Linear He₃⁵⁺ along a magnetic field of 2.4e8 T

Nuclei of charges 2, 2 and 2 are fixed on the z axis at −0.6, 0 and 0.6, at distances r₁, r₂ and r₃ from the electron. In atomic units the nonrelativistic electron has H = ½(p + A)² − 500 − 2/r₁ − 2/r₂ − 2/r₃, with A = 500(−y, x, 0), so B = 1000, and the lowest Landau level is at 0. In the 3D continuum, enclose E, the lowest level with L_z = 0.

Bounds, including those on constants and percentages, are rounded outwards (lower ones down, upper ones up), as are the least and greatest depths. Gaps and percentages come from the printed numbers.

A share 0.25 of p²/2 holds the united charge's level n = 1 at −18/0.25, and lowers the Landau level by 500(1 − √0.75) ≈ 67.0, so E ≥ −139.

The Landau level n costs 1000n. Let Vₙ(z) be the attraction's element between levels 0 and n. A unit charge at the origin has V₀ = √500·g, with ζ = √500·|z| and g = √π exp(ζ²) erfc ζ. That peaks at √(500π) ≤ 39.7, where (Vₙ/V₀)² = 1/4, 9/64 and 25/256 for n = 1, 2, 3, and falls as 1/|z| − 0.001/|z|³. On n ≥ 1, a computed matrix norm gives 1/r ≤ 1.61n√B, so the attraction uses at most 6·1.61/√1000 ≤ 0.31 of those levels' cost. Completing the square on them puts E between the lowest levels of the 1D wells V₀ (of all the nuclei) and
  W = V₀ + Y/0.69,  Y = Σ Vₙχₙ over all n ≥ 1.
Freezing z gives χₙ = Vₙ/(1000n), and Schur's test allows the smoothed χₙ = (1000n + ½p_z²)⁻¹Vₙ. The table's Y is summed from unrounded Vₙ.
z | axial attraction | V₀ | V₁ | V₂ | frozen Y | smoothed Y
0 | ∞ | 85.9 | 39.7 | 30 | 2.8 | 1.4
0.3 | 15.6 | 15.4 | 0.142 | 0.0042 | 2.0e-5 | 2.2e-5
0.6 | ∞ | 84.3 | 39.6 | 30 | 2.8 | 1.4
0.61 | 205 | 67.6 | 24.5 | 16 | 0.81 | 0.63
0.62 | 105 | 55.9 | 15.7 | 8.5 | 0.30 | 0.30
0.64 | 54.7 | 41.1 | 7.23 | 2.8 | 0.057 | 0.078
0.68 | 29.5 | 26.7 | 2.12 | 0.47 | 0.0046 | 0.0073
0.8 | 13.9 | 13.7 | 0.223 | 0.014 | 5.0e-5 | 5.9e-5
1.4 | 4.93 | 4.92 | 0.00485 | 1.9e-5 | 2.3e-8 | 2.4e-8

The nodes of u″ = −q²u, q² = 2(depth + ε), count the levels below ε. Take ε = −39.3 with the frozen W's greatest depth in each step, and ε = −22.9 with V₀'s least. Start from u′(0) = 0, by symmetry, and carry q and u′/u unrounded.
z | greatest | q | final u′/u | least | q | final u′/u
0 to 0.01 | 90 | 10.1 | −1.02 | 69.2 | 9.62 | −0.929
0.01 to 0.03 | 70.6 | 7.91 | −2.33 | 49.2 | 7.25 | −2.03
0.03 to 0.06 | 49.6 | 4.54 | −3.17 | 34.3 | 4.77 | −2.89
0.06 to 0.1 | 34.5 | 3.10i | −3.19 | 25.2 | 2.14 | −3.48
0.1 to 0.2 | 25.3 | 5.29i | −0.889 | 17.2 | 3.38i | −3.58
0.2 to 0.4 | 17.3 | 6.63i | 5.51 | 15.3 | 3.90i | −2.59
0.4 to 0.55 | 37 | 2.14i | 3.43 | 16.7 | 3.52i | −1.38
0.55 to 0.59 | 69 | 7.71 | 0.858 | 36.8 | 5.27 | −2.66
0.59 to 0.62 | 88.3 | 9.90 | −2.12 | 55.8 | 8.11 | −5.09
0.62 to 0.67 | 56.4 | 5.85 | −4.35 | 29.2 | 3.55 | −7.71
Beyond 0.67 the depths 29.3 and 0 add a node if u′/u < −4.47 and −6.77. With 0 and 1 nodes in z > 0, −39.3 ≤ E ≤ −22.9.

With fine steps, and χ₁ to χ_N smoothed and used in the trial f(z)(|0⟩ + Σχₙ|n⟩):
N | lower | upper | gap/binding | seconds
0 | −28.67 | −28.43 | 0.84% | 0.7
1 | −28.64 | −28.51 | 0.46% | 0.7
3 | −28.620 | −28.542 | 0.27% | 0.8
10 | −28.615 | −28.551 | 0.22% | 0.8
40 | −28.614 | −28.552 | 0.22% | 0.7
Relative gaps use the electron's binding energy at the best upper bound, 28.552, or about 777 eV. The adiabatic approximation, which keeps V₀ alone, has its level between −28.440 and −28.437. So the fine steps account for a gap of at most 0.011%, and that approximation misses between 0.39% and 0.62% of the binding. The binding energy is overstated 4.9 times by the shared kinetic energy.

The adiabatic state has ⟨V₀⟩ ≈ 33.0 and √⟨z²⟩ ≈ 0.344 (uncertified), and rms distance from the axis √(2/1000) ≈ 0.0447.

At spacing R the nuclei repel with 10/R:
R | E from | to | total from | to
0.15 | −56.91 | −56.76 | 9.75 | 9.91
0.3 | −40.47 | −40.38 | −7.14 | −7.04
0.45 | −32.73 | −32.65 | −10.51 | −10.42
0.6 | −28.62 | −28.55 | −11.96 | −11.88
0.9 | −25.03 | −24.96 | −13.92 | −13.84
1.2 | −23.72 | −23.65 | −15.39 | −15.31
2.4 | −22.00 | −21.93 | −17.84 | −17.76
These points don't bracket a minimum. A lone He⁺ with L_z = 0 has its lowest level between −20.29 and −20.26, below every total here.